O(3) quantum rotors on the tetragonal lattice

Each site of the infinite tetragonal lattice (square layers directly above one another) has a unit vector n with 3 components, whose squared angular momentum L² has levels l(l + 1). A site has 4 in-plane bonds and 2 interlayer bonds.
H = ½ Σ L_i² − 4 Σ_in-plane n_i·n_j − 2 Σ_interlayer n_i·n_j.
Bound the ground-state energy per site, e.

Bounds are rounded outwards (lower ones down, upper ones up). Gaps come from the printed bounds.

Write the coupling as −10n·γn, where the matrix γ has 0.2 on in-plane bonds and 0.1 on interlayer bonds. Then −1 ≤ γ ≤ 1, and dropping L² gives e ≥ −10. Next give each bond the share |γ_ij| of its ends' kinetic energy. Its ground state is rotation invariant, and there it is |γ_ij| times the pendulum L² − 20 cos θ, with cos θ = n_i·n_j, which is tridiagonal on the zonal harmonics C_l, since cos θ C_l = ((l + 1)C_(l+1) + l C_(l−1))/(2l + 1). Its off-diagonal entries are negative, so putting any positive numbers in place of the C_l bounds it by the least ratio of a row's value to its C_l. Successive ratios C_l/C_(l−1) = 0.709, 0.509, 0.373, 0.28, 0.217, 0.204, 1, 1, … give at least −14.2. The shares add up to ½ per site, so e ≥ −7.100.

Completing a square gives L_i² ≥ div F_i − F_i² for any tangent field F_i. For a matrix B = b(γ), let F_i be the part of (Bn)_i tangent to the sphere, and s = n_i·(Bn)_i. Then L_i² ≥ 2(B_ii − s) + s² − (Bn)_i², and s² − 2s ≥ −1. What is left of H is a quadratic form in unit vectors, which its extreme eigenvalue bounds, so
e ≥ tr b − 1/2 − ½ max(b² + 20γ),
with the trace taken per site and the maximum over −1 ≤ γ ≤ 1. Closed walks, with steps u = 0.2 and v = 0.1, give tr γ² = 4u² + 2v² = 0.18, tr γ⁴ = 36u⁴ + 48u²v² + 6v⁴ = 0.0774 and tr γ⁶ = 400u⁶ + 1080u⁴v² + 360u²v⁴ + 20v⁶ = 0.04434, while tr γ = tr γ³ = tr γ⁵ = 0.
b = 3.46 − 2.89γ has tr b = 3.46 and b² + 20γ = 11.9716 + 0.0012γ + 8.3521γ² ≤ 20.325, so e ≥ −7.203.
b = 4.44 − 2.63γ − 1.63γ² has tr b = 4.1466 and b² + 20γ = 19.7136 − 3.3544γ − 7.5575γ² + 8.5738γ³ + 2.6569γ⁴ ≤ 20.033, so e ≥ −6.370.
b = 4.47 − 2.24γ − 1.26γ² − 0.87γ³ has tr b = 4.2432 and b² + 20γ = 19.9809 − 0.0256γ − 6.2468γ² − 2.133γ³ + 5.4852γ⁴ + 2.1924γ⁵ + 0.7569γ⁶ ≤ 20.01, so e ≥ −6.262.
The spherical model's b = √(20 − 20γ) has tr b ≥ 4.3493 by Gauss quadrature, so e ≥ −6.151, which is the spin-wave energy less 1/2, but for rounding and the error of that quadrature.

From above, independent rotors with |ψ|² = exp(κ cos θ) have ⟨cos θ⟩ = m(κ) = coth κ − 1/κ and energy ¼κm − 10m². At κ = 8.4, m = 0.88095 and e ≤ −5.910.

The table collects the lower bounds, by the degree of b. Gaps to −5.910 are relative to the best trial state's zero-point energy, −5.910 + 10 = 4.090.
method | e ≥ | gap | seconds
single bonds | −7.100 | 29% | –
degree 1 | −7.203 | 32% | 0.002
degree 2 | −6.370 | 11% | 0.003
degree 3 | −6.262 | 8.6% | 0.003
degree 5 | −6.178 | 6.6% | 0.009
degree 8 | −6.157 | 6.0% | 0.03
square root | −6.151 | 5.9% | 0.05
So −6.151 ≤ e ≤ −5.910. Second-order perturbation theory gives −(2 × 16 + 4)/6 ≈ −6.000, which isn't excluded. Spin waves give −10 + 4.350 ≈ −5.65, above a trial state.
The structure factor S(k) averages to n² = 1 over the zone. For k ≠ 0, reflection positivity caps each component's susceptibility at 1/ε, with ε = 20(1 − γ(k)), and its double commutator with H is 2/3. So S(k) ≤ ½√(6/ε), whose average is at most ½√6 × 0.252. The rest, at least 0.69, must sit at k = 0, which proves long-range order.

With the coupling scaled, and the better lower bound's gap relative to the size of the upper bound:
factor | e ≥ (bonds) | e ≥ (square root) | e ≤ | state | gap
1/8 | −0.408 | −0.213 | −0.093 | product | 129%
1/4 | −1.184 | −0.826 | −0.660 | product | 25%
1/2 | −3.028 | −2.425 | −2.224 | product | 9.0%
2 | −15.790 | −14.350 | −14.055 | product | 2.1%
4 | −33.97 | −31.81 | −31.43 | product | 1.2%
16 | −147.68 | −143.11 | −142.48 | product | 0.44%